Sum-rule bounds on the π polarizability of 3-fluorophenol

3-Fluorophenol, C₆H₅FO, is the planar ring C(OH)–CH–C(F)–CH–CH–CH, numbered 1 to 6 in that order, with O7 on C1 and F8 on C3. The ring atoms lie on a circle in the yz plane, with z pointing from its centre to C1 and numbers increasing from +z towards +y, and outside bonds are radial (120° angles within substituents, O–H turned towards the next ring atom). It has C1–C2 = 1.41, C2–C3 = 1.39, C3–C4 = 1.39, C4–C5 = 1.40, C5–C6 = 1.40, C6–C1 = 1.40, C1–O7 = 1.35, C3–F8 = 1.34, O–H = 0.97 and C–H = 1.09 Å. Ĥ is the Coulomb Hamiltonian of 10 π electrons (48 more are frozen) in 8 orbitals: π₁² π₂² π₃² π₄² π₅² of Hartree–Fock (RHF) in cc-pVDZ, and the 3 virtual π combinations closest to the STO-3G space. Its rounded integrals define a finite-basis problem, not the continuum one. Energies are in Eh, with totals counted from E(RHF) = −404.439 Eh. The Fock levels are π₁ −0.694 (85% on F8), π₂ −0.597 (65% on O7), π₃ −0.484, π₄ −0.347 (35% on C2), π₅ −0.320 (32% on C4), π₆ 0.224 (34% on C5), π₇ 0.235 (32% on C1) and π₈ 0.453. Percentages are uncertified weights of orbitals on atoms and, below, of vectors in excitations i → a of the RHF determinant (only the largest are listed).

ψ is the lowest of 1176 ¹A′ states (in Cs). An excited state n, at ω above it, has strength s = |⟨n|Z|ψ⟩|², where Z sums the electrons' coordinates. Bound α_zz = 2Σs/ω, and likewise α_yy, in atomic units, from the sums m_k = Σsωᵏ, which are expectation values in ψ, and a sharp floor under ω. Bounds are rounded outwards. Widths are taken from the printed bounds; other table entries, intermediate steps and diagnostics use unrounded values.

Z takes ψ into 1175 excited ¹A′ states, as 37% π₅ → π₇, 29% π₄ → π₆ and 11% π₅ → π₆. The lowest (44% π₅ → π₆) has ω ≥ Δ = 0.238. Both ψ and Δ come from an untimed diagonalization, and are then verified. The sums are m₀ = 5.35734, m₁ = 2.25787, m₂ = 0.981065 and m₃ = 0.451104. Putting every ω at Δ gives Unsöld's α_zz ≤ 2m₀/Δ = 10.715/0.238 ≈ 45.1. The mean is a₁ = m₁/m₀ = 0.42145, so by convexity α_zz ≥ 10.715/0.42145 ≈ 25.4. With the variance b₁² = m₂/m₀ − a₁² ≈ 0.00550, the worst case is a 2×2 matrix with elements a₁, b₁ and a* that has one level at Δ. That needs a* = 0.238 + 0.00550/(0.42145 − 0.238) ≈ 0.2680, so α_zz ≤ 10.715/(0.42145 − 0.00550/0.2680) ≈ 26.8. From m₃ the true element is a₂ ≈ 0.8551, and 10.715/(0.42145 − 0.00550/0.8551) ≈ 25.81 is a lower bound again. In general the sums through m_2k fix k Lanczos steps, and α_zz = 2m₀/(a₁ − b₁²/(a₂ − b₂²/…)). As the derivatives of 1/ω alternate in sign, this is too low when cut off after a_k (Gauss), and too high when closed by the a* that puts a pole at Δ (Radau):
k | a_k | b_k | a* | α_zz ≥ | ≤ | width/middle
1 | 0.4215 | 0.07418 | 0.2680 | 25.4 | 26.8 | 5.4%
2 | 0.8551 | 0.2593 | 0.3525 | 25.81 | 25.94 | 0.50%
3 | 1.165 | 0.5520 | 0.6132 | 25.846 | 25.871 | 0.097%
4 | 1.239 | 0.5775 | 0.7713 | 25.8549 | 25.8620 | 0.027%

The 4 steps take 3 ms. At k = 2, Gauss puts the rounded strengths 5.213 at 0.409 and 0.144 at 0.867, and Radau 0.139 at 0.238, 5.137 at 0.418 and 0.081 at 0.973. The uncertified spectrum's main lines are 0.366 at 0.362 (55% π₅ → π₇), 4.35 at 0.412 (40% π₄ → π₆) and 0.237 at 0.420 (24% π₄ → π₆). Radau's pole at Δ gives 4.5% of its bound, but the real level only 0.35% of α_zz. The upper side has 64% of the unrounded slack. The oscillator strengths sum to 2m₁ = 4.52, against 10 active electrons.

Y takes ψ into 1175 excited ¹A′ states, as 34% π₅ → π₆, 32% π₄ → π₇ and 10% π₅ → π₇. The lowest (44% π₅ → π₆) has ω ≥ Δ = 0.238. Here m₀ = 4.676, so α_yy ≤ 9.351/0.238 ≈ 39.3, and then:
k | a_k | b_k | a* | α_yy ≥ | ≤ | width/middle
1 | 0.4340 | 0.08031 | 0.2709 | 21.5 | 22.8 | 5.9%
2 | 0.8307 | 0.2602 | 0.3590 | 21.94 | 22.06 | 0.55%
3 | 0.9894 | 0.5496 | 0.7172 | 21.977 | 22.009 | 0.15%

By each table's last row, the difference α_zz − α_yy lies in [3.8459, 3.8850], and its sign is settled at k = 1. At a frequency ν < 0.238, 2/ω becomes 1/(ω − ν) + 1/(ω + ν). At k = 4, the ν² coefficient of α_zz lies in [154.46, 155.43], and α_zz(ν) in:
ν | k = 1 | k = 2 | k = 4
0.071 | [26.1, 27.9] | [26.61, 26.78] | [26.658, 26.672]
0.14 | [28.5, 32.3] | [29.20, 29.67] | [29.292, 29.345]
0.21 | [33.8, 54.6] | [34.9, 38.4] | [35.16, 35.76]